Second-order bounds on the occupation of 11a′ in chloramine

Chloramine, NH₂Cl, has the mirror plane yz, with z pointing from N to Cl and the NH₂ bisector tilted by ω from −z towards +y. It has N–H = 1.02 Å, N–Cl = 1.77 Å, ∠HNH = 105° and ω = 67°. Ĥ is the Coulomb Hamiltonian of 8 electrons (18 more are frozen) in 8 orbitals: 8a′² 9a′² 3a″² 10a′² of Hartree–Fock (RHF) in cc-pVDZ, and the span of their 4 most occupied MP2 natural virtuals. Its rounded integrals define a finite-basis problem, not the continuum one. Energies are in Eh, with totals counted from E(RHF) = −515.072 Eh. The Fock levels are 8a′ −0.598 (49% on N), 9a′ −0.527 (54% on Cl), 3a″ −0.452 (94% on Cl), 10a′ −0.409 (60% on Cl), 11a′ 0.267 (52% on N), 12a′ 0.888, 4a″ 0.981 and 13a′ 0.984. Percentages are uncertified weights of orbitals on sets of like atoms and, below, of vectors in excitations i → a of the RHF determinant (only the largest are listed).

ψ is the lowest of 924 ¹A′ states (in Cs), and A is the occupation of 11a′, the number of electrons in that orbital. Operators are projected on these states. Enclose ⟨A⟩ in ψ with a width quadratic in the error of the trial states φ: the normalized Møller–Plesset wavefunctions through a given order. A sharp floor under the second level may be used. Bounds are rounded outwards. Widths are taken from the printed bounds; other table entries, intermediate steps and diagnostics use unrounded values.

As exceptions, shares of the width and ratios quoted in the text come from the printed numbers. The bound s on the sine of φ's angle to ψ is rounded up.

The one-electron matrix of A has the rounded eigenvalues 0 (×7), 1. Filling the unrounded ones from either end with 4 pairs gives A₋ = 0 ≤ A ≤ A₊ = 2. The second ¹A′ level (92% 10a′ → 11a′), rounded down, is β = 0.233. A verified Cholesky factorization of Ĥ − β plus a rank-one term proves that only ψ lies below it (this step needs the whole matrix, and is not timed below). Let E and a be the means in φ, r = (Ĥ − E)φ, σ = ‖r‖ and f = (A − a)φ. By Temple and Eckart, the sine of φ's angle to ψ is at most s = σ/√(σ² + (β − E)²).

For x ⊥ φ, subtracting [Ĥ, |x⟩⟨φ| − |φ⟩⟨x|] from A leaves ⟨A⟩ unchanged since ψ is an eigenstate (the hypervirial theorem). In φ, the mean becomes a′ = a − 2⟨r, x⟩ and the spread ρ = ‖f − Kx‖, where K is Ĥ − E projected off φ. Splitting ψ along and across φ then puts ⟨A⟩ between a′ ∓ 2sρ + s²(A∓ − a′ ∓ 2σ‖x‖), and solving Kx ≈ f removes the term linear in s.

Order 3 has E = −0.0670 and σ = 0.009719, so s = 0.009719/√(0.009719² + 0.3000²) ≈ 0.0324. It has a = 0.03946, ‖f‖ = 0.2629 and ⟨r, f⟩ = −0.000950. On f, K has mean 1.2063 and root mean square 1.2516, so the best multiple is x = (1.2063/1.2516²) f = 0.770 f, with ρ = 0.2629×√(1 − (1.2063/1.2516)²) ≈ 0.0701. With x minimizing ρ among m vectors f, Kf, …:
m | ms | ρ | ‖x‖ | a′ | 2sρ | lower | upper
0 | – | 0.263 | 0 | 0.03946 | 0.0170 | 0.022 | 0.059
1 | 5 | 0.0701 | 0.202 | 0.04092 | 0.00454 | 0.036 | 0.048
2 | 16 | 0.0234 | 0.232 | 0.04142 | 0.00152 | 0.0398 | 0.0451
4 | 30 | 0.00997 | 0.238 | 0.04148 | 0.000646 | 0.0407 | 0.0442
8 | 46 | 0.00235 | 0.242 | 0.04155 | 0.000152 | 0.0413 | 0.0438
16 | 68 | 0.000112 | 0.242 | 0.04156 | 7.23×10⁻⁶ | 0.0415 | 0.0437

At m = 8 the bounds are 0.04155 − 0.000152 − 0.00105×(0.042 + 0.0047) and 0.04155 + 0.000152 + 0.00105×(1.958 + 0.0047). The two terms in ρ are then 12% of the width, against 92% at m = 0. The last x is 28% 8a′ 9a′ → 11a′², 21% 9a′² → 11a′² and 20% 8a′² → 11a′², and its largest contributions to a′ − a are 0.00062 (8a′ 9a′ → 11a′²), 0.00031 (9a′² → 11a′²) and 0.00022 (10a′² → 11a′²).

Diagonalization gives 0.0416399, from which these errors are counted. Each row uses the first m within 15% of its best width, and the last column divides its width by 0.0416, the distance from RHF's 0 to the uncertified true 0.0416 (A₋ or A₊ marks a bound no better than that):
φ | dimension | σ | s | error of a | of the last a′ | width at m = 0 | m used | lower | upper | relative width
RHF | 1 | 0.361 | 0.840 | −0.042 | −0.042 | 1.5 | 0 | A₋ | 1.5 | 36
order 1 | 87 | 0.0888 | 0.288 | −0.020 | −0.0040 | 0.30 | 4 | 0.02 | 0.21 | 4.6
order 2 | 625 | 0.0286 | 0.0950 | −0.0067 | −0.00051 | 0.10 | 8 | 0.040 | 0.060 | 0.48
order 3 | 913 | 0.00972 | 0.0324 | −0.0022 | −7.9×10⁻⁵ | 0.037 | 8 | 0.0413 | 0.0438 | 0.060
order 4 | 924 | 0.00349 | 0.0117 | −0.00074 | −1.6×10⁻⁵ | 0.014 | 16 | 0.04161 | 0.04190 | 0.0070
order 6 | 924 | 0.000600 | 0.00201 | −0.00011 | −1.1×10⁻⁶ | 0.0023 | 16 | 0.0416382 | 0.0416471 | 0.00021

For RHF the commutator gains less than 15%. From order 1 to order 6, s falls 140-fold, the plain width 130-fold and the corrected one 21000-fold. The largest changes of occupation from RHF are 8a′ −0.022, 9a′ −0.022, 3a″ −0.013, 10a′ −0.020 and 11a′ +0.042 (uncertified).

Changing N–Cl from 1.77 Å, with new orbitals, order 6 gives:
N–Cl | RHF | range | s | m | ρ | a′ | lower | upper
1.50 Å | 0 | [0, 2] | 0.00060 | 16 | 1.5×10⁻⁵ | 0.0218976 | 0.0218975 | 0.0218983
2.10 Å | 0 | [0, 2] | 0.012 | 16 | 0.00068 | 0.10346 | 0.10343 | 0.10374
2.40 Å | 0 | [0, 2] | 0.041 | 16 | 0.0012 | 0.2102 | 0.2096 | 0.2133
2.80 Å | 0 | [0, 2] | 0.18 | 16 | 0.0065 | 0.416 | 0.400 | 0.467

So ⟨A⟩ rises at each step from 1.50 Å to 2.80 Å.